Delsarte–Yudin bounds for 32 particles on the sphere S⁴ with the soft-core repulsion 1/(1 + r⁶)

N = 32 classical particles lie on the unit sphere in ℝ⁵, and r is the chord between two. The energy E sums 1/(1 + r⁶) over all 496 pairs, and E₀ is its minimum. Particles may coincide.

Bounds are rounded outwards (lower ones down, upper ones up). Gaps and the slack on the trial come from the printed bounds, and shares of the slack are rounded so that they add up.

Write 1/(1 + r⁶) as f(t), with t = x·y = 1 − r²/2. The zonal polynomials of S⁴ are P₁ = t, P₂ = (5t² − 1)/4, P₃ = (7t³ − 3t)/4, P₄ = (21t⁴ − 14t² + 1)/8, P₅ = (33t⁵ − 30t³ + 5t)/8, … By the addition theorem, each structure factor S_k = 1 + (1/16) Σ_pairs P_k(t) is a sum of squares. For h = Σ c_k P_k,
E = 512 c₀ − 16 h(1) + Σ_pairs (f − h) + 16 Σ_(k≥1) c_k S_k,
so E₀ ≥ 512 c₀ − 16 h(1) if h ≤ f and c₁, c₂, … ≥ 0. Numerically f = 0.230 + 0.505 P₁ + 0.455 P₂ + 0.148 P₃ − 0.123 P₄ − 0.194 P₅ − 0.112 P₆ + … The negative P₄ term rules out h = f.

Linear programs find h, and interval arithmetic proves h ≤ f. The dual optimum (uncertified) gives a particle w partners at each contact point t, and its first negative S_k shows the least degree worth trying next.
degree | t (w) with w ≥ 0.01 | f(t) | lower bound | next S_k ≤ −0.002 (k ≤ 20) | seconds
1 | −0.032 (31) | 0.102 | 50.6 | S₂ = −6.7 | 0.07
2 | −1 (4.8), 0.147 (26.2) | 0.015, 0.168 | 71.2 | S₃ = −6.6 | 0.07
3 | −0.827 (5.1), 0.055 (24.1), 1 (1.9) | 0.02, 0.129, 1 | 81.127 | – | 0.06

The best of 300 descents puts the particles on 10 sites, to within r = 0.02: 2 sites holding 4 and 8 sites holding 3. Pairs of sites lie at t = −0.999 (×2), −0.998 (×3), −0.049 (×1), −0.023 (×12), −0.0004 (×2), 0.001 (×12), 0.024 (×12), 0.049 (×1). Its S_k start 0.011, 0.049, 0.13, 9.6, 0.081, 4.4. Its verified energy gives 81.127 ≤ E₀ ≤ 82.055. Random positions average 113.89, so the correlation energy (the amount that the upper bound saves) is 31.84. Relative to the correlation energy, the gap is 99% at degree 1, 34% at 2 and 2.9% at 3.

A short certificate is exactly
h = 0.1896 + 0.39 P₁ + 0.316 P₂ + 0.104 P₃,
with h ≤ f proved on 15 subintervals. It has h(1) = 0.9996 against f(1) = 1, so E₀ ≥ 81.081. Its slack on the trial is 0.974. From unrounded values, the S_k supply 54.2% of that, including S₁ (6.8%), S₂ (25.2%) and S₃ (22.2%). The table shares out the rest, assigning the trial's pairs to the nearest local minimum of f − h.
t | P₁, P₂, P₃ | f | h | pairs | share of slack
−0.828 | −0.828, 0.607, −0.372 | 0.0201 | 0.0198 | 51 | 19.4%
0.056 | 0.056, −0.246, −0.042 | 0.1294 | 0.1293 | 409 | 24.9%
1 | 1, 1, 1 | 1.0000 | 0.9996 | 36 | 1.5%

The same h gives E₀ ≥ 0.0948N² − 0.4998N for every N.
N | lower | trial's sites × occupancy | upper
30 | 70.326 | 1×4 + 8×3 + 1×2 | 71.305
31 | 75.609 | 1×4 + 9×3 | 76.320
32 | 81.081 | 2×4 + 8×3 | 82.055
33 | 86.74 | 3×4 + 7×3 | 87.90
34 | 92.59 | 4×4 + 6×3 | 93.85

Must particles come close? If all pairs have r ≥ r₀, h ≤ f is only needed there, and degree 20 gives E ≥ 81.189 for r₀ = 0.05, E ≥ 81.374 for r₀ = 0.1 and E ≥ 82.123 for r₀ = 0.2. The last exceeds the upper bound, so every ground state has a pair with r < 0.2.